Necessary and sufficient conditions for the finite-range well r⁴ to bind

In the continuum in three dimensions, H = −∇² − g v(r) (ħ = 1, mass ½), with v(r) = r⁴ for r < 1 and v = 0 beyond. For angular momenta ℓ = 0, 1, 2, 3, 6, 7 and 15, bound the coupling at which the first bound state appears.

Bounds and their coefficients are rounded outwards (lower bounds down, sufficient couplings up). The table of lower bounds and the errors come from the printed numbers.

With t = ln r and λ = ℓ + ½, a sector binds exactly when some w(t), which stands for √r times the radial function, has ∫(w′² + λ²w²) dt < g∫q w² dt, where q = r²v. Hölder's inequality and the sharp Sobolev inequality on the line then require g^p I(p) ≥ C(2λ)^(2p−1), with I(p) = ∫q^p dt and C = p^p Γ(p)²/((p − 1)^(p−1) Γ(2p)) (Glaser–Martin–Grosse–Thirring). p = 1 is Bargmann's condition.

I(1) = ∫₀¹ r⁵ dr = 1/6 ≈ 0.166667, so g ≥ 12λ
I(5/4) ≈ 0.133333, so g ≥ 12.924λ^(6/5)
I(3/2) ≈ 0.111111, so g ≥ 11.049λ^(4/3)
I(2) = ∫₀¹ r¹¹ dr = 1/12 ≈ 0.0833333, so g ≥ 8λ^(3/2)
I(3) = ∫₀¹ r¹⁷ dr = 1/18 ≈ 0.0555556, so g ≥ 5.0605λ^(5/3)
I(4) = ∫₀¹ r²³ dr = 1/24 ≈ 0.0416667, so g ≥ 3.7978λ^(7/4)
I(6) = ∫₀¹ r³⁵ dr = 1/36 ≈ 0.0277778, so g ≥ 2.7111λ^(11/6)
p → ∞ is Hardy's bound. q peaks at r = 1, and q ≤ 1 gives g ≥ λ².

The resulting lower bounds on g are:
ℓ | p = 1 | 5/4 | 3/2 | 2 | 3 | 4 | 6 | ∞
0 | 6.00 | 5.62 | 4.38 | 2.82 | 1.59 | 1.12 | 0.760 | 0.250
1 | 18.0 | 21.0 | 18.9 | 14.6 | 9.94 | 7.72 | 5.70 | 2.25
2 | 30.0 | 38.8 | 37.4 | 31.6 | 23.3 | 18.8 | 14.5 | 6.25
3 | 42.0 | 58.1 | 58.7 | 52.3 | 40.8 | 34.0 | 26.9 | 12.2
6 | 78.0 | 122 | 134 | 132 | 114 | 100 | 83.8 | 42.2
7 | 90.0 | 145 | 162 | 164 | 145 | 129 | 108 | 56.2
15 | 186 | 346 | 427 | 488 | 487 | 459 | 412 | 240

Martin's s-wave condition is g² ∫v dr ∫r²v dr ≥ 1. Here ∫v dr = 1/5 = 0.2 and ∫r²v dr = 1/7 ≈ 0.142857, so g ≥ 5.91.

Any trial w gives a sufficient coupling, the left side's integral over the right's. Calogero's has a kink at r = R, and the Sobolev optimizers are smooth.
ℓ = 0: √min(r/R, R/r) with R = 0.9 gives 1/0.14963, or 6.69. √sech(ln(r/0.85)) gives (3π/8)/0.164543, or 7.16.
ℓ = 1: min(r/R, R/r)^(3/2) with R = 0.91 gives 3/0.124997, or 24.1. √sech(3 ln(r/0.87)) gives (9π/8)/0.153252, or 23.07.
ℓ = 2: min(r/R, R/r)^(5/2) with R = 0.92 gives 5/0.10785, or 46.4. √sech(5 ln(r/0.89)) gives (15π/8)/0.140238, or 42.01.
ℓ = 3: min(r/R, R/r)^(7/2) with R = 0.93 gives 7/0.095058, or 73.7. √sech(7 ln(r/0.9)) gives (21π/8)/0.128351, or 64.26.
ℓ = 6: min(r/R, R/r)^(13/2) with R = 0.94 gives 13/0.070952, or 184. sech(13 ln(r/0.91)/2) gives (52/3)/0.114788, or 151.1.
ℓ = 7: min(r/R, R/r)^(15/2) with R = 0.94 gives 15/0.065582, or 229. sech(15 ln(r/0.91)/2) gives 20/0.108188, or 184.9.
ℓ = 15: min(r/R, R/r)^(31/2) with R = 0.96 gives 31/0.041182, or 753. sech(31 ln(r/0.94)/2) gives (124/3)/0.0739460, or 559.

A validated node count gives the true thresholds, and relative errors are measured from the middle of its interval. The table has them for the better upper bound and for the best finite p above. Its last columns share out the latter's loss, unless that is negligible, between the two inequalities, in the true state (uncertified).
ℓ | between | upper bound's error | p | its error | Hölder's share | Sobolev's
0 | 6.487 and 6.488 | 3.1% | 1 | 7.5% | 62% | 38%
1 | 22.206 and 22.207 | 3.9% | 5/4 | 5.4% | 90% | 10%
2 | 41.304 and 41.305 | 1.7% | 5/4 | 6.1% | 86% | 14%
3 | 63.561 and 63.562 | 1.1% | 3/2 | 7.6% | 90% | 10%
6 | 147.97 and 147.98 | 2.1% | 3/2 | 9.4% | 83% | 17%
7 | 181.71 and 181.72 | 1.8% | 2 | 9.7% | 88% | 12%
15 | 545.7 and 545.8 | 2.4% | 2 | 11% | 82% | 18%